Raising a lower bound with T1 and T2 operators, a few at a time: 5 electrons in 5 orbitals of the radical [CH2]N=C with its C1–N–C3–H6 dihedral at 45°

The radical C₂H₄N (SMILES [CH2]N=C, with its heavy atoms numbered from the left), turned about its N–C3 bond so that the dihedral C1–N–C3–H6 is 45° (from 22°). Bond lengths in Å: C1–N, N–C3 1.29; C3–H7 1.08. We keep 5 electrons in 5 localized ROHF/def2-SVP orbitals of the doublet, and freeze the other 18. Filled in the mean field: 1 = σ(C3–H7), 2 = π(C1–N). Half filled: 3 = p(C1) − p(C3). Empty: 4 = π*(C1–N–C3), 5 = σ*(C3–H7).

Let a_p and b_p remove an up and a down electron from orbital p, and E_pq = a_p†a_q + b_p†b_q. Then H = Σ h_pq E_pq + ½ Σ (pq|rs) (E_pq E_rs − δ_qr E_ps) is defined by these rounded integrals, with h_pq = h_qp and (pq|rs) = (qp|rs) = (rs|pq). Any others are set to zero. That can drop small repulsion integrals, apart from their mean field, which we add to h. With that and the rounding, this H is only a model of the active space. Energies are in millihartree.
h11 = −2293, h22 = −1787, h33 = −1690, h44 = −1406, h55 = −1383, h12 = −46, h13 = −3, h14 = −15, h15 = −157, h23 = 149, h24 = 173, h25 = −14, h34 = 126, h35 = 4, h45 = 36
(11|11) = 705, (11|22) = 256, (11|33) = 403, (11|44) = 272, (11|55) = 641, (22|22) = 484, (22|33) = 336, (22|44) = 478, (22|55) = 260, (33|33) = 414, (33|44) = 350, (33|55) = 398, (44|44) = 500, (44|55) = 274, (55|55) = 638
(13|13) = 32, (14|14) = 9, (15|15) = 151, (23|23) = 41, (24|24) = 129, (34|34) = 61, (35|35) = 20
(11|13) = 18, (11|14) = 29, (11|15) = 9, (11|23) = −68, (11|24) = −27, (11|25) = 19, (11|34) = −86, (11|45) = 9, (22|12) = 9, (22|13) = −8, (22|14) = −12, (22|15) = 39, (22|23) = 21, (22|24) = −72, (22|25) = −15, (22|34) = 34, (33|15) = 80, (33|23) = −42, (33|24) = −25, (33|34) = −54, (44|12) = 8, (44|13) = −9, (44|14) = −11, (44|15) = 46, (44|23) = 24, (44|24) = −55, (44|25) = −15, (44|34) = 38, (55|13) = 17, (55|14) = 24, (55|23) = −66, (55|24) = −28, (55|25) = 19, (55|34) = −84, (55|45) = 8
(12|13) = −8, (12|15) = 9, (12|24) = −9, (13|14) = −12, (13|35) = 19, (13|45) = −10, (14|34) = −8, (14|35) = −9, (15|23) = −18, (15|34) = −26, (15|35) = 10, (15|45) = 9, (23|24) = 33, (23|34) = 41, (24|34) = 28, (24|45) = −10, (25|34) = −8, (35|45) = −8

E₀ is the lowest energy of this finite-basis H for 5 electrons with total spin 1/2. ⟨H⟩ is linear in the moments γ_pq = ⟨E_pq⟩ and Γ(pq|rs) = ⟨E_pq E_rs⟩ − δ_qr γ_ps, the spin-free one- and two-electron reduced density matrices (RDMs). As H is real, we can take the state to be real, with γ_pq = γ_qp and Γ(pq|rs) = Γ(rs|pq) = Γ(qp|sr). Minimizing ⟨H⟩ over all values of the moments that meet a chosen set of necessary conditions is a semidefinite program, and gives a lower bound (the variational 2-RDM method, or bootstrap).

Our operators are the excitations E_pq, the triplet excitations M_pq = √6 b_p†a_q, the singlet pairs S_pq = b_q a_p + b_p a_q, the triplet pairs T_pq = √6 a_q a_p, the hole pairs S† and T†, and c_p = √2 a_p and c†. The square roots only clear fractions. Averaging a state over all directions of its spin leaves γ and Γ unchanged, so we always do so, for trial states too. Then γ and Γ determine the averages of our operators' products, through ⟨a_p†a_q⟩ = γ_pq/2, ⟨a_p†b_r†b_s a_q⟩ = [2Γ(pq|rs) + Γ(ps|rq)]/6 and ⟨a_p†a_r†a_s a_q⟩ = [Γ(pq|rs) − Γ(ps|rq)]/6, and the same with a and b exchanged.

The N-representability conditions that we impose are:
- Sum rules, two for the number of electrons and one for the total spin: Σ γ_pp = 5, Σ_r Γ(pq|rr) = 4γ_pq and Σ Γ(pq|qp) = −4.
- The square O†O has ⟨O†O⟩ ≥ 0 for every real combination O of the operators in a chosen basis, so that their moment matrix ⟨A†B⟩ is positive semidefinite. It has a block for each type of operator, and the constant 1 counts as type E. Complete blocks give the P (S, T), Q (S†, T†) and G (E, M) conditions.

For a cubic operator O, the three-body terms cancel in the anticommutator {O†, O} = O†O + OO†, which we take as its square. So ⟨{O†, O}⟩ ≥ 0 is one more condition on the same moments (Erdahl). Cubic operators in the basis get blocks of their own, with entries ⟨{A†, B}⟩. The blocks Ec and Ma hold the products E_pq c_r (spin 1/2) and M_pq a_r (spin 3/2), and if complete they give the T2 condition. Sc and Ta hold S_pq c_r (spin 1/2) and T_pq a_r (spin 3/2), and give T1. Not all are independent, as S_pq c_r + S_qr c_p + S_rp c_q = 0.

This H is small enough to diagonalize, so we do that first. To make a trial state, we take the main kets of the exact lowest state, and optimize and round their amplitudes. This trial state, which we don't normalize, gives an upper bound. In its kets, pq creates the singlet pair a_p†b_q† + a_q†b_p†, pp creates a_p†b_p†, and a lone p creates a_p†.
ψ = 500|11 22 3⟩ − 81|11 44 3⟩ − 59|11 23 4⟩ − 42|22 55 3⟩ − 26|11 24 3⟩ + 25|11 33 4⟩ + 21|11 44 2⟩ + 13|22 35 1⟩ + 12|11 33 2⟩ + 9|11 22 4⟩ + 9|15 22 4⟩ + 7|44 55 3⟩ + 6|11 25 4⟩ + 6|15 22 3⟩ + 5|14 22 5⟩ − 5|15 33 2⟩ + 5|23 55 4⟩ − 4|11 22 5⟩ − 4|22 33 4⟩ + 4|22 55 1⟩ + 3|11 23 5⟩ + 3|11 45 3⟩ − 3|22 33 1⟩ − 3|22 44 1⟩ − 3|22 44 3⟩ + 2|11 24 5⟩ − 2|12 44 3⟩ − 2|22 34 1⟩ + 2|24 55 3⟩ − 2|33 55 4⟩ − 2|35 44 1⟩ − 2|44 55 2⟩ − |12 55 3⟩ + |22 45 3⟩ + |33 45 1⟩
Its energy is U ≈ −6278.098, and its correlation energy, counted from its first ket, is 46. The orbitals hold 1.98, 1.92, 1.00, 0.08 and 0.02 electrons. By the gap we mean U minus the lower bound, and by a gain or loss a rise or fall of the lower bound. We also use E₀ to judge our progress and decide when to stop.

We start with every linear and quadratic operator in the basis. The bound is then −6283.58.

At each step we look for single operators or small groups that would rule out the current minimizer, and shortlist them, mainly by cheap estimates that use ψ. We try each candidate by solving again, and keep the one that raises the bound most per operator. Those that we show or work through are picked afterwards: the winner, and a sample that favours large gains and violations. Choices are made before rounding, and ties or very near ties are broken arbitrarily. Gains, losses and computed bounds follow from the rounded gaps, so a very small gain or loss shows as zero. Moments, matrix entries, weights and other diagnostics are each rounded from unrounded values, so they can disagree in the last digits, or show as zero when small. Numbers are computed in floating point unless they are called proved. Proved bounds are rounded outwards, and the windows between them come from the printed numbers, as do percentages. By the minimizer we mean the optimal moments, taken near their analytic centre if they aren't unique.

In tables, O combines the new operators, and perhaps some already in the basis, so that its square has a negative average at the minimizer.

Steps 1 and 2, showing only what we keep:
step | gap | add | O | ⟨{O†, O}⟩ | in ψ | gain
1 | 5.48 | S22c3, S23c4, S34c2, S44c3 | S34c2 − 0.9 S23c4 − 0.2 S22c3 + 0.15 S44c3 | −0.10 | 0.015 | 0.79
2 | 4.69 | T23a4 | T23a4 | −0.012 | 0.0009 | 0.27

The dual solution is a certificate: it writes ⟨H⟩ as the bound plus nonnegative terms, such as weighted squares. A term's slack is its value in ψ, so the slacks add up to the gap and show where the bound, or ψ, falls short. In a tight certificate, an operator's square can therefore have a large weight only if the operator nearly annihilates ψ. A certificate's split into squares isn't unique, so squares that we quote in different places can come from different splits. If a square averages to −v at the minimizer, forcing it up to zero should raise the bound by about kv²/2, where k is its stiffness. A new operator often gains more than that, since it allows other squares too. One extra solve gives the stiffness of every square: 1/k = gᵀ(∇²Φ)⁻¹g, where g is the gradient of that average with respect to the independent moments, and Φ = −μ Σ log det is the interior-point solver's barrier, summed over the blocks and scalar inequalities, at the central path's point with μ = gap/200.

Step 3. The gap is 4.42. We try 51 candidates, and show 9.
Slack in each block or other part of the certificate, leaving out any that rounds to zero: E 1.52, M 1.38, S 0.69, S† 0.55, T 0.19, Sc 0.05, Ta 0.04.
Terms with most slack, taking at most one from each block: the square of M15 + 0.5 M11 + 0.42 M55 − 0.09 M51 + … with weight 112 has 0.6; the square of E15 + 0.92 E11 + 0.91 E55 − 2.84 + … with weight 71 has 0.5; the square of S44 − 0.56 S24 + 0.33 S33 + 0.2 S45 + … with weight 42 has 0.30.
add | lowest eigenvector of the enlarged matrix | eigenvalue −v | eigenvector's square in ψ | k | kv²/2 | gain
E31c1, E35c1, E35c5 | E35c1 − 0.07 E35c5 + 0.07 E31c1 | −0.011 | 0.0044 | 3400 | 0.21 | 0.16
M11a5, M31a3 | M11a5 − 0.05 M31a3 | −0.0078 | 0.0049 | 12000 | 0.37 | 0.32
S12c4 | 0.8 S23c4 + 0.5 S12c4 − 0.3 S34c2 − 0.09 S44c3 + … | −0.011 | 0.0071 | 640 | 0.04 | 0.06
S24c1 | 0.6 S24c1 + 0.6 S34c2 − 0.5 S23c4 − 0.08 S22c3 + … | −0.012 | 0.0026 | 630 | 0.05 | 0.04
S44c5 | 0.8 S34c2 − 0.6 S23c4 − 0.1 S22c3 − 0.025 S44c5 + … | −0.0046 | 0.0034 | 16000 | 0.17 | 0.15
S45c1 | 0.8 S23c4 + 0.6 S45c1 + 0.09 S34c2 − 0.06 S44c3 + … | −0.0012 | 0.0018 | 6100 | <0.01 | 0.01
T12a5 | 0.7 T23a4 + 0.7 T12a5 | −0.0041 | 0.00094 | 2300 | 0.02 | 0.04
T13a5 | 0.9 T23a4 + 0.4 T13a5 | −0.00076 | 0.00057 | 7300 | <0.01 | 0.01
T24a5 | 0.9 T23a4 + 0.4 T24a5 | −0.011 | 0.0047 | 3000 | 0.18 | 0.23
We keep T24a5, which takes three electrons from π(C1–N), π*(C1–N–C3) and σ*(C3–H7). Since T24a5 takes an electron from the nearly empty σ*(C3–H7), and its adjoint puts an electron into the nearly full π(C1–N), both nearly annihilate ψ, and its square averages to only 0.049 there. The new certificate has T24a5 in the square of T23a4 + 0.16 T24a5, with weight 53.

Step 4. The gap is 4.19. We try 51 candidates, and show 9.
(a) The minimizer has γ44 = 0.081 (0.077 in ψ) and Γ(13|14) = 0.037 (0.008 in ψ; coefficient −24 in ⟨H⟩, counting every term with this moment). For A = S34c2, B = S22c3, C = S44c3 and D = S11c2,
⟨{A†, A}⟩ = 4 − 2γ22 − 2γ33 − 2γ44 + Γ(22|33) + Γ(22|44) + 2Γ(33|44) + 2Γ(34|43) = 0.0541
⟨{A†, B}⟩ = 2γ24 − 2Γ(22|24) − 2Γ(23|34) − 2Γ(24|33) = 0.373, ⟨{B†, B}⟩ = 8 − 8γ22 − 4γ33 + 4Γ(22|22) + 4Γ(22|33) = 3.90
⟨{A†, C}⟩ = 2γ24 + 2Γ(23|34) − 2Γ(24|44) = −0.374, ⟨{B†, C}⟩ = 4Γ(24|24) = −1.27, ⟨{C†, C}⟩ = 8 − 4γ33 − 8γ44 + 4Γ(33|44) + 4Γ(44|44) = 3.90
⟨{A†, D}⟩ = 4Γ(13|14) = 0.148, ⟨{B†, D}⟩ = −4Γ(12|13) = 0.02, ⟨{C†, D}⟩ = 0, ⟨{D†, D}⟩ = 8 − 8γ11 − 4γ22 + 4Γ(11|11) + 4Γ(11|22) = 7.66
So O = A − 0.07B + 0.07C − 0.02D has ⟨{O†, O}⟩ = −0.0026, against 0.0027 in ψ.
Adding S11c2 would give the enlarged matrix the lowest eigenvalue −0.0034, whose eigenvector's square has stiffness 29000, which suggests a gain of 0.17. It gains 0.12.
(b) The minimizer has Γ(13|35) = −0.08 (−0.04 in ψ; coefficient 38 in ⟨H⟩). For A = M11a5 and B = M31a3,
⟨{A†, A}⟩ = 3γ11 − 3Γ(11|11) − Γ(11|55) − 2Γ(15|51) = 0.001
⟨{A†, B}⟩ = −2Γ(13|35) − Γ(15|33) = 0.16, ⟨{B†, B}⟩ = 3γ33 − Γ(11|33) − 2Γ(13|31) − 3Γ(33|33) = 2.98
So O = A − 0.05B has ⟨{O†, O}⟩ = −0.0076, against 0.0044 in ψ.
Adding M11a5 and M31a3 would give eigenvalue −0.0081 and stiffness 12000, so we expect 0.39. They gain 0.36, though neither helps alone.
Gains from other candidates: E41c5 → 0.00; S12c4 → 0.10; S12c5 → 0.01; S22c5 → 0.11; S44c5 → 0.15; T12a4 → 0.05; T12a4, T12a5 and T23a5 → 0.11.
We keep M11a5 and M31a3. To see why M11a5 and M31a3 go together, note that M11a5|22 35 1⟩ = M31a3|11 22 3⟩. These kets have amplitudes 13 and 500 in ψ, so they cancel in M11a5 − 0.026 M31a3. Its square averages to 0.0029 in ψ, against 0.0051 for M11a5 alone. The new certificate has M31a3 in the square of M11a5 − 0.05 M31a3, with weight 62, and its cross terms with M31a3 supply 11 of the coefficient 38 of Γ(13|35) in ⟨H⟩.

Step 5. The gap is 3.83. We try 50 candidates, and show 7.
The minimizer has γ44 = 0.082 (0.077 in ψ) and Γ(12|34) = 0.007 (0.001 in ψ; coefficient 0 in ⟨H⟩). For A = S34c2, B = S33c1, C = S22c3 and D = S44c3,
⟨{A†, A}⟩ = 4 − 2γ22 − 2γ33 − 2γ44 + Γ(22|33) + Γ(22|44) + 2Γ(33|44) + 2Γ(34|43) = 0.0552
⟨{A†, B}⟩ = 2Γ(12|34) = 0.0149, ⟨{B†, B}⟩ = 8 − 4γ11 − 8γ33 + 4Γ(11|33) + 4Γ(33|33) = 0.030
⟨{A†, C}⟩ = 2γ24 − 2Γ(22|24) − 2Γ(23|34) − 2Γ(24|33) = 0.3760, ⟨{B†, C}⟩ = −4Γ(12|32) = 0.011, ⟨{C†, C}⟩ = 8 − 8γ22 − 4γ33 + 4Γ(22|22) + 4Γ(22|33) = 3.90
⟨{A†, D}⟩ = 2γ24 + 2Γ(23|34) − 2Γ(24|44) = −0.3781, ⟨{B†, D}⟩ = −4Γ(14|34) = −0.090, ⟨{C†, D}⟩ = 4Γ(24|24) = −1.28, ⟨{D†, D}⟩ = 8 − 4γ33 − 8γ44 + 4Γ(33|44) + 4Γ(44|44) = 3.90
So O = A − 0.3B − 0.07C + 0.07D has ⟨{O†, O}⟩ = −0.0016, against 0.0025 in ψ.
Adding S33c1 would give eigenvalue −0.0028 and stiffness 870, so we expect less than 0.01. It gains 0.01. The new minimizer satisfies this square mainly by moving Γ(12|34) from 0.0075 to 0.0044.
Other candidates:
add | eigenvector | −v | in ψ | k | kv²/2 | gain
M22a5, M31a5 | 0.9 M31a5 − 0.4 M22a5 − 0.2 M11a5 + … | −0.0083 | 0.011 | 940 | 0.03 | 0.05
M41a3 | M11a5 − 0.05 M31a3 + 0.03 M41a3 | −0.0029 | 0.0049 | 26000 | 0.11 | 0.14
S14c2 | 0.9 S23c4 − 0.5 S14c2 + 0.1 S34c2 − 0.06 S44c3 + … | −0.0078 | 0.0066 | 1600 | 0.05 | 0.12
S24c1 | 0.7 S24c1 + 0.6 S34c2 − 0.5 S23c4 − 0.08 S22c3 + … | −0.015 | 0.0027 | 710 | 0.08 | 0.09
S25c3 | 0.7 S34c2 − 0.7 S23c4 + 0.1 S44c3 + 0.07 S25c3 + … | −0.00035 | 0.0020 | 32000 | <0.01 | 0.01
T12a4, T12a5, T23a5 | 0.7 T12a5 + 0.5 T23a4 + 0.4 T12a4 + 0.3 T23a5 + … | −0.017 | 0.010 | 740 | 0.11 | 0.16
We keep M41a3, which takes two electrons from σ(C3–H7) and p(C1) − p(C3) and puts one into π*(C1–N–C3).

Step 6. The gap is 3.69. We try 50 candidates, and show 12.
(a) The minimizer has γ44 = 0.082 (0.077 in ψ) and Γ(25|34) = 0.07 (0.02 in ψ; coefficient −16 in ⟨H⟩). For A = S34c2, B = S22c3, C = S44c3 and D = S44c5,
⟨{A†, A}⟩ = 4 − 2γ22 − 2γ33 − 2γ44 + Γ(22|33) + Γ(22|44) + 2Γ(33|44) + 2Γ(34|43) = 0.0554
⟨{A†, B}⟩ = 2γ24 − 2Γ(22|24) − 2Γ(23|34) − 2Γ(24|33) = 0.377, ⟨{B†, B}⟩ = 8 − 8γ22 − 4γ33 + 4Γ(22|22) + 4Γ(22|33) = 3.90
⟨{A†, C}⟩ = 2γ24 + 2Γ(23|34) − 2Γ(24|44) = −0.379, ⟨{B†, C}⟩ = 4Γ(24|24) = −1.28, ⟨{C†, C}⟩ = 8 − 4γ33 − 8γ44 + 4Γ(33|44) + 4Γ(44|44) = 3.89
⟨{A†, D}⟩ = 2Γ(25|34) = 0.145, ⟨{B†, D}⟩ = 0, ⟨{C†, D}⟩ = −4γ35 + 4Γ(35|44) = 0.00, ⟨{D†, D}⟩ = 8 − 8γ44 − 4γ55 + 4Γ(44|44) + 4Γ(44|55) = 7.57
So O = A − 0.07B + 0.07C − 0.02D has ⟨{O†, O}⟩ = −0.0025, against 0.0023 in ψ.
Adding S44c5 would give eigenvalue −0.0042 and stiffness 17000, so we expect 0.15. It gains 0.13.
(b) The minimizer has Γ(12|23) = −0.031 (−0.006 in ψ; coefficient 0 in ⟨H⟩) and γ44 = 0.082 (0.077 in ψ). For A = S23c4, B = S34c2 and C = S12c4,
⟨{A†, A}⟩ = 4 − 2γ22 − 2γ33 − 2γ44 + 2Γ(22|33) + Γ(22|44) + 2Γ(23|32) + Γ(33|44) = 0.0628
⟨{A†, B}⟩ = −2 + γ22 + γ33 + γ44 − Γ(22|33) − Γ(23|32) + Γ(24|42) − Γ(33|44) − Γ(34|43) = −0.0584, ⟨{B†, B}⟩ = 4 − 2γ22 − 2γ33 − 2γ44 + Γ(22|33) + Γ(22|44) + 2Γ(33|44) + 2Γ(34|43) = 0.0554
⟨{A†, C}⟩ = −2γ13 + 2Γ(12|23) + 2Γ(13|22) + Γ(13|44) = −0.0271, ⟨{B†, C}⟩ = γ13 − Γ(12|23) − Γ(13|22) − Γ(13|44) − Γ(14|43) = 0.0121, ⟨{C†, C}⟩ = 4 − 2γ11 − 2γ22 − 2γ44 + 2Γ(11|22) + Γ(11|44) + 2Γ(12|21) + Γ(22|44) = 0.031
So O = A + 0.9B + 0.5C has ⟨{O†, O}⟩ = −0.0059, against 0.0083 in ψ.
Adding S12c4 would give eigenvalue −0.017 and stiffness 540, so we expect 0.08. It gains 0.11.
Gains from other candidates: E41c5 → 0.00; M22a5, M31a5 and M53a5 → 0.08; S14c2 → 0.12; S15c4 → 0.00; S22c4 → 0.12; S24c1 → 0.09; S35c2 → 0.02; S44c2 → 0.03; T12a4, T12a5 and T23a5 → 0.16; T12a5 → 0.01.
We keep S44c5, which takes three electrons from π*(C1–N–C3) and σ*(C3–H7).

Step 7. The gap is 3.56. We try 50 candidates.
As a check, we then solve for each operator not yet in block Sc, with these gains: S11c2 → 0.07; S11c3 → 0.00; S11c4 → 0.00; S11c5 → 0.08; S12c3 → 0.00; S12c4 → 0.12; S12c5 → 0.01; S13c2 → 0.00; S13c4 → 0.01; S13c5 → 0.01; S14c2 → 0.12; S14c3 → 0.01; S14c5 → 0.01; S15c2 → 0.00; S15c3 → 0.01; S15c4 → 0.00; S22c1 → 0.00; S22c4 → 0.13; S22c5 → 0.00; S23c1 → 0.00; S23c5 → 0.00; S24c1 → 0.09; S24c3 → 0.00; S24c5 → 0.00; S25c1 → 0.00; S25c3 → 0.01; S25c4 → 0.00; S33c1 → 0.01; S33c2 → 0.00; S33c4 → 0.03; S33c5 → 0.02; S34c1 → 0.00; S34c5 → 0.00; S35c1 → 0.00; S35c2 → 0.01; S35c4 → 0.01; S44c1 → 0.00; S44c2 → 0.04; S45c1 → 0.00; S45c2 → 0.00; S45c3 → 0.00; S55c1 → 0.00; S55c2 → 0.00; S55c3 → 0.00; S55c4 → 0.02.
The best of these is also the best of our candidates. We keep S22c4, which takes three electrons from π(C1–N) and π*(C1–N–C3). Since S22c4 takes an electron from the nearly empty π*(C1–N–C3), and its adjoint puts an electron into the nearly full π(C1–N), both nearly annihilate ψ, and its square averages to only 0.014 there. The new certificate has S22c4 in the square of S23c4 − 0.72 S34c2 + 0.66 S22c4 − 0.17 S44c3 + …, with weight 12, and its cross terms with S22c4 supply 11 of the coefficient 66 of Γ(23|24) in ⟨H⟩.

Step 8. The gap is 3.43. We try 51 candidates, and show 12.
(a) The minimizer has γ55 = 0.0192 (0.0162 in ψ). For A = S11c5 and B = S44c5,
⟨{A†, A}⟩ = 8 − 8γ11 − 4γ55 + 4Γ(11|11) + 4Γ(11|55) = 0.0002
⟨{A†, B}⟩ = 4Γ(14|14) = −0.126, ⟨{B†, B}⟩ = 8 − 8γ44 − 4γ55 + 4Γ(44|44) + 4Γ(44|55) = 7.58
So O = A + 0.02B has ⟨{O†, O}⟩ = −0.0018, against 0.0036 in ψ.
Adding S11c5 would give eigenvalue −0.0035 and stiffness 8500, so we expect 0.05. It gains 0.10.
(b) The minimizer has Γ(12|23) = −0.030 (−0.006 in ψ; coefficient 0 in ⟨H⟩). For A = S23c4, B = S12c4, C = S44c3 and D = S22c3,
⟨{A†, A}⟩ = 4 − 2γ22 − 2γ33 − 2γ44 + 2Γ(22|33) + Γ(22|44) + 2Γ(23|32) + Γ(33|44) = 0.063
⟨{A†, B}⟩ = −2γ13 + 2Γ(12|23) + 2Γ(13|22) + Γ(13|44) = −0.028, ⟨{B†, B}⟩ = 4 − 2γ11 − 2γ22 − 2γ44 + 2Γ(11|22) + Γ(11|44) + 2Γ(12|21) + Γ(22|44) = 0.032
⟨{A†, C}⟩ = 2γ24 − 2Γ(23|34) − 2Γ(24|33) − 2Γ(24|44) = 0.397, ⟨{B†, C}⟩ = −2Γ(13|24) − 2Γ(14|23) = 0.00, ⟨{C†, C}⟩ = 8 − 4γ33 − 8γ44 + 4Γ(33|44) + 4Γ(44|44) = 3.90
⟨{A†, D}⟩ = 2γ24 − 2Γ(22|24) + 2Γ(23|34) = −0.399, ⟨{B†, D}⟩ = 2Γ(12|43) = 0.01, ⟨{C†, D}⟩ = 4Γ(24|24) = −1.26, ⟨{D†, D}⟩ = 8 − 8γ22 − 4γ33 + 4Γ(22|22) + 4Γ(22|33) = 3.91
So O = A + 0.6B − 0.1C + 0.08D has ⟨{O†, O}⟩ = −0.017, against 0.012 in ψ.
Adding S12c4 would give eigenvalue −0.019 and stiffness 410, so we expect 0.07. It gains 0.08.
Gains from other candidates: E41c5 → 0.00; M12a5 → 0.05; M22a5 → 0.02; M31a4 → 0.04; M44a5 → 0.01; S12c4, S13c4 and S33c4 → 0.16; S14c2 → 0.09; S33c4 → 0.10; S35c4 → 0.00; T12a4 and T12a5 → 0.10.
We keep S33c4, which takes three electrons from p(C1) − p(C3) and π*(C1–N–C3).

Step 9. The gap is 3.33. We try 69 candidates, and show 5.
Gains from some candidates: M44a5 → 0.02; S11c2 → 0.08; S11c5 → 0.10; S24c1 → 0.05; T12a4 and T12a5 → 0.08.
A larger group can help where its members can't. So when progress is slow, we may also add many of a block's operators at once, and repeatedly drop those that the certificate needs least. Of the groups along the way that are small enough for one step (never over 14) and keep over 15% of the gain that the pruning starts with, we take the one that gains most per operator. Blocks that are hardly violated or lack fewer than four operators are left out. A dash means that the operators added gain too little to be worth pruning, or that pruning left no such group. In block Ec the pruning starts from only 64 of the missing operators.
block | lowest eigenvalue if complete | missing operators | gain from all | group left by pruning | its gain | per operator
Ec | −0.032 | 125 | 2.93 | E11c2, E12c1, E12c3, E12c4, E13c3, E14c2, E25c1, E31c1, E31c5, E35c1, E35c5, E43c1, E54c2, E54c3 | 0.33 | 0.024
Ma | −0.022 | 47 | 1.61 | M33a5, M34a5, M51a5 | 0.26 | 0.087
Sc | −0.034 | 43 | 2.67 | S11c4, S11c5, S14c5, S44c2, S55c4 | 0.42 | 0.084
Ta | −0.016 | 8 | 0.18 | – | – | –
We keep S11c5, which takes three electrons from σ(C3–H7) and σ*(C3–H7).
Along the way we also measured M33a5 and M51a5 together. They would have gained slightly more per operator than our choice, but we passed them over for gaining too little in all.

Step 10. The gap is 3.23. We try 51 candidates, and show 11.
Slack by part: E 1.06, M 0.55, S 0.47, S† 0.51, T 0.16, Ma 0.33, Sc 0.12, Ta 0.03.
(a) The minimizer has γ55 = 0.0191 (0.0162 in ψ) and Γ(13|14) = 0.032 (0.008 in ψ; coefficient −24 in ⟨H⟩). For A = S11c5 and B = S34c5,
⟨{A†, A}⟩ = 8 − 8γ11 − 4γ55 + 4Γ(11|11) + 4Γ(11|55) = 0.0021
⟨{A†, B}⟩ = 4Γ(13|14) = 0.126, ⟨{B†, B}⟩ = 4 − 2γ33 − 2γ44 − 2γ55 + 2Γ(33|44) + Γ(33|55) + 2Γ(34|43) + Γ(44|55) = 1.95
So O = A − 0.06B has ⟨{O†, O}⟩ = −0.0060, against 0.0057 in ψ.
Adding S34c5 would give eigenvalue −0.0070 and stiffness 9900, so we expect 0.24. It gains 0.26.
(b) The minimizer has Γ(11|44) = 0.146 (0.152 in ψ) and γ44 = 0.081 (0.077 in ψ). For A = S14c5,
⟨{A†, A}⟩ = 4 − 2γ11 − 2γ44 − 2γ55 + 2Γ(11|44) + Γ(11|55) + 2Γ(14|41) + Γ(44|55) = −0.0051
So O = A has ⟨{O†, O}⟩ = −0.0051, against 0.0017 in ψ.
Adding S14c5 would give eigenvalue −0.0076 and stiffness 1400, so we expect 0.04. It gains 0.05.
(c) The minimizer has γ55 = 0.0191 (0.0162 in ψ) and Γ(22|55) = 0.023 (0.031 in ψ). For A = T12a5 and B = T12a4,
⟨{A†, A}⟩ = 6 − 3γ11 − 3γ22 − 3γ55 + Γ(11|22) + Γ(11|55) − Γ(12|21) − Γ(15|51) + Γ(22|55) − Γ(25|52) = −0.002
⟨{A†, B}⟩ = −3γ45 + Γ(11|45) − Γ(14|51) + Γ(22|45) − Γ(24|52) = −0.016, ⟨{B†, B}⟩ = 6 − 3γ11 − 3γ22 − 3γ44 + Γ(11|22) + Γ(11|44) − Γ(12|21) − Γ(14|41) + Γ(22|44) − Γ(24|42) = 0.05
So O = A + 0.3B has ⟨{O†, O}⟩ = −0.0071, against 0.0050 in ψ.
Adding T12a4 and T12a5 would give eigenvalue −0.011 and stiffness 1200, so we expect 0.07. They gain 0.08, and separately they gain 0.03 and 0.01.
Gains from other candidates: E41c5 → 0.00; M11a2 → 0.04; M12a5 → 0.07; S12c4 → 0.05; S13c5 → 0.03; S14c3 → 0.00; S24c1 → 0.04; S35c1 → 0.02.
We keep S34c5, which takes three electrons from p(C1) − p(C3), π*(C1–N–C3) and σ*(C3–H7). The new certificate has S34c5 in the square of S11c5 − 0.54 S34c2 + 0.2 S22c4 − 0.05 S34c5 + …, with weight 54, and its cross terms with S34c5 supply −20 of the coefficient −24 of Γ(13|14) in ⟨H⟩.

Step 11. The gap is 2.968. We try 51 candidates, and show 13.
Terms with most slack: the square of E22 + 0.95 E44 − 0.82 E11 − 0.82 E55 + … with weight 65 has 0.35; the square of S44 + 0.29 S34 + 0.27 S33 − 0.24 S24 + … with weight 52 has 0.31; the square of M15 + 0.41 M55 + 0.23 M11 − 0.09 M51 + … with weight 93 has 0.29.
(a) The minimizer has γ55 = 0.0192 (0.0162 in ψ) and Γ(11|12) = 0.007 (0.002 in ψ; coefficient 0 in ⟨H⟩). For A = S11c5, B = S25c1 and C = S34c5,
⟨{A†, A}⟩ = 8 − 8γ11 − 4γ55 + 4Γ(11|11) + 4Γ(11|55) = 0.0049
⟨{A†, B}⟩ = 2γ12 − 2Γ(11|12) − 2Γ(12|55) − 2Γ(15|52) = −0.0031, ⟨{B†, B}⟩ = 4 − 2γ11 − 2γ22 − 2γ55 + Γ(11|22) + Γ(11|55) + 2Γ(22|55) + 2Γ(25|52) = 0.0045
⟨{A†, C}⟩ = 4Γ(13|14) = 0.088, ⟨{B†, C}⟩ = −Γ(13|24) − Γ(14|23) = 0, ⟨{C†, C}⟩ = 4 − 2γ33 − 2γ44 − 2γ55 + 2Γ(33|44) + Γ(33|55) + 2Γ(34|43) + Γ(44|55) = 1.95
So O = A + 0.6B − 0.04C has ⟨{O†, O}⟩ = −0.0011, against 0.0032 in ψ.
Adding S25c1 would give eigenvalue −0.0016 and stiffness 6700, so we expect 0.009. It gains 0.019.
(b) The minimizer has Γ(25|34) = 0.06 (0.02 in ψ; coefficient −16 in ⟨H⟩). For A = S33c2, B = S34c5, C = S44c3 and D = S22c3,
⟨{A†, A}⟩ = 8 − 4γ22 − 8γ33 + 4Γ(22|33) + 4Γ(33|33) = 0.0082
⟨{A†, B}⟩ = 2Γ(25|34) = 0.110, ⟨{B†, B}⟩ = 4 − 2γ33 − 2γ44 − 2γ55 + 2Γ(33|44) + Γ(33|55) + 2Γ(34|43) + Γ(44|55) = 1.95
⟨{A†, C}⟩ = −4Γ(24|34) = 0.138, ⟨{B†, C}⟩ = 2γ45 + 2Γ(34|53) − 2Γ(44|45) = −0.01, ⟨{C†, C}⟩ = 8 − 4γ33 − 8γ44 + 4Γ(33|44) + 4Γ(44|44) = 3.90
⟨{A†, D}⟩ = 4γ23 − 4Γ(22|23) − 4Γ(23|33) = 0.086, ⟨{B†, D}⟩ = −2Γ(24|25) = 0.00, ⟨{C†, D}⟩ = 4Γ(24|24) = −1.26, ⟨{D†, D}⟩ = 8 − 8γ22 − 4γ33 + 4Γ(22|22) + 4Γ(22|33) = 3.89
So O = A − 0.06B − 0.05C − 0.04D has ⟨{O†, O}⟩ = −0.0078, against 0.0051 in ψ.
Adding S33c2 would give eigenvalue −0.011 and stiffness 390, so we expect 0.024. It gains 0.158.
Gains from other candidates: E31c1, E31c5 and E35c1 → 0.048; E31c5 → 0.003; E31c5, E35c1 and E35c5 → 0.048; M12a5 → 0.075; M31a4 → 0.028; S11c4 → 0.115; S12c4 → 0.056; S24c1 → 0.035; S45c1 → 0.038; S45c2 → 0.007; T12a4 and T12a5 → 0.075.
We keep S33c2, which takes three electrons from π(C1–N) and p(C1) − p(C3). The new certificate has S33c2 in the square of S11c5 − 0.5 S33c4 + 0.47 S33c2 − 0.19 S34c2 + …, with weight 43, and its cross terms with S33c2 supply 81 of the coefficient 346 of γ24 in ⟨H⟩.

Step 12. The gap is 2.810. We try 50 candidates, and show 12.
(a) The minimizer has γ14 = 0.008 (0.004 in ψ; coefficient −30 in ⟨H⟩) and γ55 = 0.0191 (0.0162 in ψ). For A = S14c5 and B = S11c5,
⟨{A†, A}⟩ = 4 − 2γ11 − 2γ44 − 2γ55 + 2Γ(11|44) + Γ(11|55) + 2Γ(14|41) + Γ(44|55) = −0.001
⟨{A†, B}⟩ = −4γ14 + 4Γ(11|14) + 2Γ(14|55) = −0.009, ⟨{B†, B}⟩ = 8 − 8γ11 − 4γ55 + 4Γ(11|11) + 4Γ(11|55) = 0.005
So O = A + 0.7B has ⟨{O†, O}⟩ = −0.011, against 0.0027 in ψ.
Adding S14c5 would give eigenvalue −0.0092 and stiffness 2100, so we expect 0.089. It gains 0.075.
(b) The minimizer has γ44 = 0.081 (0.077 in ψ). For A = S33c4, B = S15c3, C = S22c3 and D = S44c3,
⟨{A†, A}⟩ = 8 − 8γ33 − 4γ44 + 4Γ(33|33) + 4Γ(33|44) = 0.0140
⟨{A†, B}⟩ = −2Γ(13|54) − 2Γ(14|53) = 0.00260, ⟨{B†, B}⟩ = 4 − 2γ11 − 2γ33 − 2γ55 + Γ(11|33) + 2Γ(11|55) + 2Γ(15|51) + Γ(33|55) = 0.0025
⟨{A†, C}⟩ = −4Γ(23|24) = 0.1702, ⟨{B†, C}⟩ = 4Γ(12|52) = 0.001, ⟨{C†, C}⟩ = 8 − 8γ22 − 4γ33 + 4Γ(22|22) + 4Γ(22|33) = 3.90
⟨{A†, D}⟩ = 4γ34 − 4Γ(33|34) − 4Γ(34|44) = 0.083, ⟨{B†, D}⟩ = 4Γ(14|54) = 0.000, ⟨{C†, D}⟩ = 4Γ(24|24) = −1.27, ⟨{D†, D}⟩ = 8 − 4γ33 − 8γ44 + 4Γ(33|44) + 4Γ(44|44) = 3.90
So O = A − 0.8B − 0.06C − 0.04D has ⟨{O†, O}⟩ = −0.0013, against 0.0062 in ψ.
Adding S15c3 would give eigenvalue −0.0018 and stiffness 2900, so we expect 0.005. It gains 0.009.
(c) The minimizer has γ55 = 0.0191 (0.0162 in ψ) and Γ(22|55) = 0.023 (0.031 in ψ). For A = T12a5 and B = T12a4,
⟨{A†, A}⟩ = 6 − 3γ11 − 3γ22 − 3γ55 + Γ(11|22) + Γ(11|55) − Γ(12|21) − Γ(15|51) + Γ(22|55) − Γ(25|52) = −0.001
⟨{A†, B}⟩ = −3γ45 + Γ(11|45) − Γ(14|51) + Γ(22|45) − Γ(24|52) = −0.018, ⟨{B†, B}⟩ = 6 − 3γ11 − 3γ22 − 3γ44 + Γ(11|22) + Γ(11|44) − Γ(12|21) − Γ(14|41) + Γ(22|44) − Γ(24|42) = 0.05
So O = A + 0.3B has ⟨{O†, O}⟩ = −0.0073, against 0.0050 in ψ.
Adding T12a4 and T12a5 would give eigenvalue −0.012 and stiffness 1000, so we expect 0.072. They gain 0.102, and separately they gain 0.045 and 0.007.
Gains from other candidates: M12a5 → 0.066; M13a5 → 0.019; S12c4 → 0.056; S12c4, S24c1 and S33c1 → 0.137; S24c1 and S33c1 → 0.087; S33c5 → 0.039; S35c2 → 0.014; S44c2 → 0.093; S45c3 → 0.014.
We keep S44c2, which takes three electrons from π(C1–N) and π*(C1–N–C3).

Step 13. The gap is 2.717. We try 50 candidates, and show 12.
(a) The minimizer has γ55 = 0.0192 (0.0162 in ψ) and Γ(22|55) = 0.022 (0.031 in ψ). For A = T12a5 and B = T12a4,
⟨{A†, A}⟩ = 6 − 3γ11 − 3γ22 − 3γ55 + Γ(11|22) + Γ(11|55) − Γ(12|21) − Γ(15|51) + Γ(22|55) − Γ(25|52) = −0.001
⟨{A†, B}⟩ = −3γ45 + Γ(11|45) − Γ(14|51) + Γ(22|45) − Γ(24|52) = −0.019, ⟨{B†, B}⟩ = 6 − 3γ11 − 3γ22 − 3γ44 + Γ(11|22) + Γ(11|44) − Γ(12|21) − Γ(14|41) + Γ(22|44) − Γ(24|42) = 0.05
So O = A + 0.3B has ⟨{O†, O}⟩ = −0.0079, against 0.0050 in ψ.
Adding T12a4 and T12a5 would give eigenvalue −0.010 and stiffness 1300, so we expect 0.065. They gain 0.097, and separately they gain 0.030 and 0.004.
(b) The minimizer has γ44 = 0.081 (0.077 in ψ) and γ34 = 0.043 (0.035 in ψ; coefficient 252 in ⟨H⟩). For A = S44c2, B = S34c2, C = S22c3 and D = S13c2,
⟨{A†, A}⟩ = 8 − 4γ22 − 8γ44 + 4Γ(22|44) + 4Γ(44|44) = 0.0134
⟨{A†, B}⟩ = −4γ34 + 2Γ(22|34) + 4Γ(34|44) = 0.0028, ⟨{B†, B}⟩ = 4 − 2γ22 − 2γ33 − 2γ44 + Γ(22|33) + Γ(22|44) + 2Γ(33|44) + 2Γ(34|43) = 0.0605
⟨{A†, C}⟩ = −4Γ(24|34) = 0.138, ⟨{B†, C}⟩ = 2γ24 − 2Γ(22|24) − 2Γ(23|34) − 2Γ(24|33) = 0.388, ⟨{C†, C}⟩ = 8 − 8γ22 − 4γ33 + 4Γ(22|22) + 4Γ(22|33) = 3.90
⟨{A†, D}⟩ = 4Γ(14|34) = 0.084, ⟨{B†, D}⟩ = −2γ14 + 2Γ(13|34) + Γ(14|22) + 2Γ(14|33) = 0.036, ⟨{C†, D}⟩ = 2γ12 − 2Γ(12|22) − 2Γ(12|33) − 2Γ(13|32) = 0.00, ⟨{D†, D}⟩ = 4 − 2γ11 − 2γ22 − 2γ33 + Γ(11|22) + 2Γ(11|33) + 2Γ(13|31) + Γ(22|33) = 1.91
So O = A + 0.5B − 0.09C − 0.05D has ⟨{O†, O}⟩ = −0.0023, against 0.0039 in ψ.
Adding S13c2 would give eigenvalue −0.0062 and stiffness 3600, so we expect 0.069. It gains 0.112.
Gains from other candidates: M12a5 → 0.078; M31a5, M41a4 and M41a5 → 0.096; M41a5 → 0.050; S12c4 → 0.042; S14c5 → 0.067; S15c3 → 0.016; S24c1 → 0.055; S25c4 → 0.075; S33c5 → 0.050; S55c3 → 0.024.
We keep S13c2, which takes three electrons from σ(C3–H7), π(C1–N) and p(C1) − p(C3).

Step 14. The gap is 2.605. We try 50 candidates, and show 10.
The off-diagonal moments that lower the minimizer's energy most, relative to ψ, are Γ(11|34) = 0.085 (0.070 in ψ; coefficient −172 in ⟨H⟩), γ23 = −0.048 (−0.041 in ψ; coefficient 298 in ⟨H⟩) and Γ(15|15) = −0.176 (−0.166 in ψ; coefficient 151 in ⟨H⟩).
add | eigenvector | −v | in ψ | k | kv²/2 | gain
M41a4, M41a5 | 0.8 M41a5 − 0.5 M11a5 + 0.3 M41a4 + 0.03 M31a3 + … | −0.010 | 0.0061 | 1800 | 0.090 | 0.088
M51a5 | 0.9 M11a5 + 0.3 M51a5 − 0.04 M31a3 + … | −0.00055 | 0.0040 | 94000 | 0.014 | 0.028
S11c4 | 0.9 S11c5 + 0.2 S33c2 − 0.2 S22c4 + 0.1 S11c4 + … | −0.0029 | 0.0038 | 18000 | 0.076 | 0.120
S12c4 | 0.7 S23c4 + 0.5 S12c4 + 0.4 S33c4 − 0.2 S34c2 + … | −0.014 | 0.0080 | 250 | 0.025 | 0.038
S14c5 | 0.7 S14c5 + 0.7 S11c5 − 0.2 S34c2 + 0.1 S33c2 + … | −0.0078 | 0.0021 | 2700 | 0.082 | 0.071
S15c2 | 0.7 S15c2 + 0.5 S34c2 − 0.5 S11c5 − 0.2 S23c4 + … | −0.0043 | 0.0014 | 2400 | 0.022 | 0.031
S25c3 | 0.7 S33c4 + 0.4 S25c3 − 0.3 S22c4 + 0.3 S33c2 + … | −0.0064 | 0.0083 | 1700 | 0.035 | 0.053
S33c5 | 0.6 S33c5 − 0.5 S33c4 + 0.4 S23c4 − 0.4 S34c2 + … | −0.014 | 0.0056 | 340 | 0.033 | 0.052
S35c1 | 0.9 S35c1 + 0.3 S33c2 + 0.2 S11c5 + 0.1 S33c4 + … | −0.0044 | 0.0035 | 1500 | 0.015 | 0.017
T12a4, T12a5 | 0.8 T12a5 + 0.4 T23a4 + 0.4 T12a4 − 0.04 T24a5 | −0.010 | 0.0061 | 1400 | 0.070 | 0.099
We keep S11c4, which takes three electrons from σ(C3–H7) and π*(C1–N–C3). The new certificate has S11c4 in the square of S11c5 + 0.37 S44c2 + 0.35 S33c2 + 0.07 S11c4 + …, with weight 61.

Step 15. The gap is 2.485. We try 51 candidates, and show 9.
(a) The minimizer has Γ(35|53) = −0.012 (−0.007 in ψ; coefficient 20 in ⟨H⟩) and γ55 = 0.0190 (0.0162 in ψ). For A = S35c1,
⟨{A†, A}⟩ = 4 − 2γ11 − 2γ33 − 2γ55 + Γ(11|33) + Γ(11|55) + 2Γ(33|55) + 2Γ(35|53) = −0.0031
So O = A has ⟨{O†, O}⟩ = −0.0031, against 0.0041 in ψ.
Adding S35c1 would give eigenvalue −0.0052 and stiffness 1300, so we expect 0.018. It gains 0.019.
(b) The minimizer has γ14 = 0.0064 (0.0039 in ψ; coefficient −30 in ⟨H⟩) and Γ(11|44) = 0.144 (0.152 in ψ). For A = S14c5 and B = S11c5,
⟨{A†, A}⟩ = 4 − 2γ11 − 2γ44 − 2γ55 + 2Γ(11|44) + Γ(11|55) + 2Γ(14|41) + Γ(44|55) = 0.003
⟨{A†, B}⟩ = −4γ14 + 4Γ(11|14) + 2Γ(14|55) = −0.0102, ⟨{B†, B}⟩ = 8 − 8γ11 − 4γ55 + 4Γ(11|11) + 4Γ(11|55) = 0.005
So O = A + 0.9B has ⟨{O†, O}⟩ = −0.011, against 0.0034 in ψ.
Adding S14c5 would give eigenvalue −0.0087 and stiffness 3000, so we expect 0.11. It gains 0.107.
(c) The minimizer has γ34 = 0.041 (0.035 in ψ; coefficient 252 in ⟨H⟩) and Γ(44|55) = 0.016 (0.002 in ψ). For A = E31c5 and B = E41c5,
⟨{A†, A}⟩ = 2γ33 + Γ(11|55) + 2Γ(13|31) − Γ(33|55) = 0.001
⟨{A†, B}⟩ = 2γ34 + 2Γ(13|41) − Γ(34|55) = 0.0076, ⟨{B†, B}⟩ = 2γ44 + Γ(11|55) + 2Γ(14|41) − Γ(44|55) = 0.002
So O = A − 0.9B has ⟨{O†, O}⟩ = −0.011, against 0.0060 in ψ.
Adding E31c5 and E41c5 would give eigenvalue −0.0060 and stiffness 2500, so we expect 0.045. They gain 0.038, though neither helps alone.
Gains from other candidates: M12a5 → 0.090; M13a5 → 0.026; M41a5 → 0.085; S24c1 → 0.070; S55c1 → 0.026; S55c3 → 0.019.
We keep S14c5, which takes three electrons from σ(C3–H7), π*(C1–N–C3) and σ*(C3–H7). The new certificate has S14c5 in the square of S11c5 + 0.5 S14c5 − 0.44 S34c2 − 0.42 S33c4 + …, with weight 16, and its cross terms with S14c5 supply 14 of the coefficient 38 of Γ(13|53) in ⟨H⟩.

Steps 16 to 23, showing only what we keep:
step | gap | add | O | ⟨{O†, O}⟩ | in ψ | gain
16 | 2.378 | S13c5 | S13c5 − 0.5 S14c5 | −0.0082 | 0.0039 | 0.090
17 | 2.288 | S55c4 | S13c5 + 0.9 S23c4 + 0.07 S22c3 − 0.07 S44c3 + 0.02 S55c4 | −0.0022 | 0.0048 | 0.096
18 | 2.192 | S11c3, S35c1 | S35c1 − 0.03 S11c3 | −0.0077 | 0.0026 | 0.165
19 | 2.027 | S25c3 | S33c4 − 0.5 S22c4 + 0.4 S25c3 − 0.04 S22c3 − 0.03 S34c5 | −0.0051 | 0.011 | 0.110
20 | 1.917 | M12a5 | M11a5 + 0.1 M12a5 − 0.04 M31a3 + 0.02 M41a3 | −0.0021 | 0.0049 | 0.082
21 | 1.835 | S12c5 | S12c5 − 0.8 S13c5 + 0.7 S11c5 | −0.017 | 0.0062 | 0.122
22 | 1.713 | S55c3 | S35c1 − 0.7 S13c5 − 0.04 S11c3 + 0.04 S55c3 | −0.0044 | 0.0024 | 0.075
23 | 1.638 | S45c2 | S44c2 − 0.5 S45c2 − 0.05 S22c3 − 0.04 S44c3 | −0.0044 | 0.0066 | 0.071

Step 24. The gap is 1.567. We try 51 candidates, and show 4.
Terms with most slack: the square of M11a5 + 0.05 M12a5 − 0.04 M31a3 + … with weight 95 has 0.31; the square of E15 + 0.59 E44 + 0.59 E22 − 0.57 + … with weight 128 has 0.18.
Gains from some candidates: M11a3 → 0.013; M51a3 → 0.049; S33c1 → 0.055; T13a5 → 0.061.
We again add many operators at once and prune them. In block Ec the pruning starts from only 64 of the missing operators.
block | lowest eigenvalue if complete | missing operators | gain from all | group left by pruning | its gain | per operator
Ec | −0.017 | 125 | 1.176 | – | – | –
Ma | −0.014 | 46 | 0.567 | M11a3, M13a5, M51a3, M53a5 | 0.136 | 0.034
Sc | −0.025 | 28 | 0.909 | S24c1, S24c5, S25c1, S33c5, S34c1, S45c1, S55c1 | 0.614 | 0.088
Ta | −0.0055 | 8 | 0.163 | T13a5, T14a5 | 0.075 | 0.038
We keep S24c1, S24c5, S25c1, S33c5, S34c1, S45c1 and S55c1.

Steps 25 to 35, showing only what we keep:
step | gap | add | O | ⟨{O†, O}⟩ | in ψ | gain
25 | 0.953 | S22c1, S44c1 | S55c1 − 0.5 S24c5 − 0.3 S35c1 − 0.22 S44c1 − 0.2 S33c5 − 0.04 S22c1 | −0.00058 | 0.0023 | 0.083
26 | 0.870 | S12c4 | (no short one found with round coefficients and a sizeable violation) | – | – | 0.041
27 | 0.829 | S13c4 | (no short one found with round coefficients and a sizeable violation) | – | – | 0.031
28 | 0.798 | S22c5 | (no short one found with round coefficients and a sizeable violation) | – | – | 0.033
29 | 0.765 | S33c1 | (no short one found with round coefficients and a sizeable violation) | – | – | 0.023
30 | 0.742 | S35c4 | (no short one found with round coefficients and a sizeable violation) | – | – | 0.024
31 | 0.718 | T13a5, T14a5 | T13a5 − 0.3 T14a5 | −0.0012 | 0.00066 | 0.038
32 | 0.680 | S11c2 | (no short one found with round coefficients and a sizeable violation) | – | – | 0.027
33 | 0.653 | S55c2 | (no short one found with round coefficients and a sizeable violation) | – | – | 0.015
34 | 0.638 | T12a5, T13a4 | T13a5 − 0.4 T12a5 − 0.2 T14a5 + 0.1 T13a4 | −0.00059 | 0.0013 | 0.025
35 | 0.613 | S12c3 | (no short one found with round coefficients and a sizeable violation) | – | – | 0.011

At steps 1, 5, 15, 29, 31 and 33 we also tried adding many operators at once and pruning them, but got no better small group. With 49 operators added, the bound is −6278.700 and the gap is 0.602. We stop here to keep the program small.

To judge what completing one block would gain, we can add up kv²/2 over the negative eigenvectors that it would have at the last minimizer:
block | lowest eigenvalue | Σ kv²/2 | gain
Ec | −0.0018 | 0.24 | 0.254
Ma | −0.0019 | 0.076 | 0.093
Sc | −0.00047 | 0.005 | 0.008
Ta | −0.00060 | 0.022 | 0.033
Completing every cubic block would leave a gap of 0.325.

To see which of the first 18 choices still matter, we take each out of the final basis in turn:
operators | gain when added | loss if removed now
S22c3, S23c4, S34c2, S44c3 | 0.79 | 1.681
T23a4 | 0.27 | 0.035
T24a5 | 0.23 | 0.025
M11a5, M31a3 | 0.36 | 0.000
M41a3 | 0.14 | 0.000
S44c5 | 0.13 | 0.071
S22c4 | 0.13 | 0.065
S33c4 | 0.10 | 0.091
S11c5 | 0.10 | 0.284
S34c5 | 0.26 | 0.065
S33c2 | 0.158 | 0.075
S44c2 | 0.093 | 0.084
S13c2 | 0.112 | 0.015
S11c4 | 0.120 | 0.069
S14c5 | 0.107 | 0.171
S13c5 | 0.090 | 0.573
S55c4 | 0.096 | 0.101
S11c3, S35c1 | 0.165 | 0.544

Call an orbital full if it holds over 1.5 electrons in ψ, empty if under 0.5, and otherwise half-full. This is what the bound loses when a whole class of operators is taken out of the basis, leaving aside the constant and any linear operators:
block | takes electrons from | puts them into | operators | loss
Ma | empty, full | full | 2 | 0.000
Ma | full, half-full | half-full | 1 | 0.000
Ma | full, half-full | empty | 1 | 0.000
Sc | full, full, full | – | 2 | 0.088
Sc | full, full, half-full | – | 4 | 0.867
Sc | empty, full, full | – | 8 | 0.968
Sc | empty, full, half-full | – | 7 | 2.390
Sc | empty, empty, full | – | 8 | 0.928
Sc | full, half-full, half-full | – | 2 | 0.116
Sc | empty, half-full, half-full | – | 2 | 0.154
Sc | empty, empty, half-full | – | 4 | 0.957
Sc | empty, empty, empty | – | 2 | 0.172
Ta | empty, full, full | – | 1 | 0.016
Ta | empty, full, half-full | – | 3 | 0.065
Ta | empty, empty, full | – | 2 | 0.049

The sum-of-squares certificate for the conditions that we chose, rounded to rational numbers and verified in exact arithmetic, proves E₀ ≥ −6278.701. These are some of its main squares:
weight | operator | slack
65 | S13c5 + 0.42 S45c1 − 0.29 S25c1 − 0.27 S14c5 + … | 0.06
60 | S11c5 + 0.53 S23c4 + 0.4 S33c2 + 0.39 S55c1 + … | 0.04
60 | S35c1 + 0.41 S12c5 + 0.4 S34c2 − 0.39 S14c5 + … | 0.09
47 | S24c5 + 0.52 S33c5 + 0.39 S14c5 + 0.32 S23c4 + … | 0.04
45 | S34c2 + 0.28 S44c2 + 0.25 S25c1 + 0.2 S45c1 + … | 0.04
27 | S55c1 − 0.56 S33c4 − 0.46 S44c2 + 0.28 S14c5 + … | 0.04

With the trial state, we have proved −6278.701 ≤ E₀ ≤ −6278.098, a window of 0.603, or 1.3% of ψ's correlation energy. Our earlier diagonalization gave E₀ ≈ −6278.211, so the lower bound is off by 0.490 and the upper by 0.113.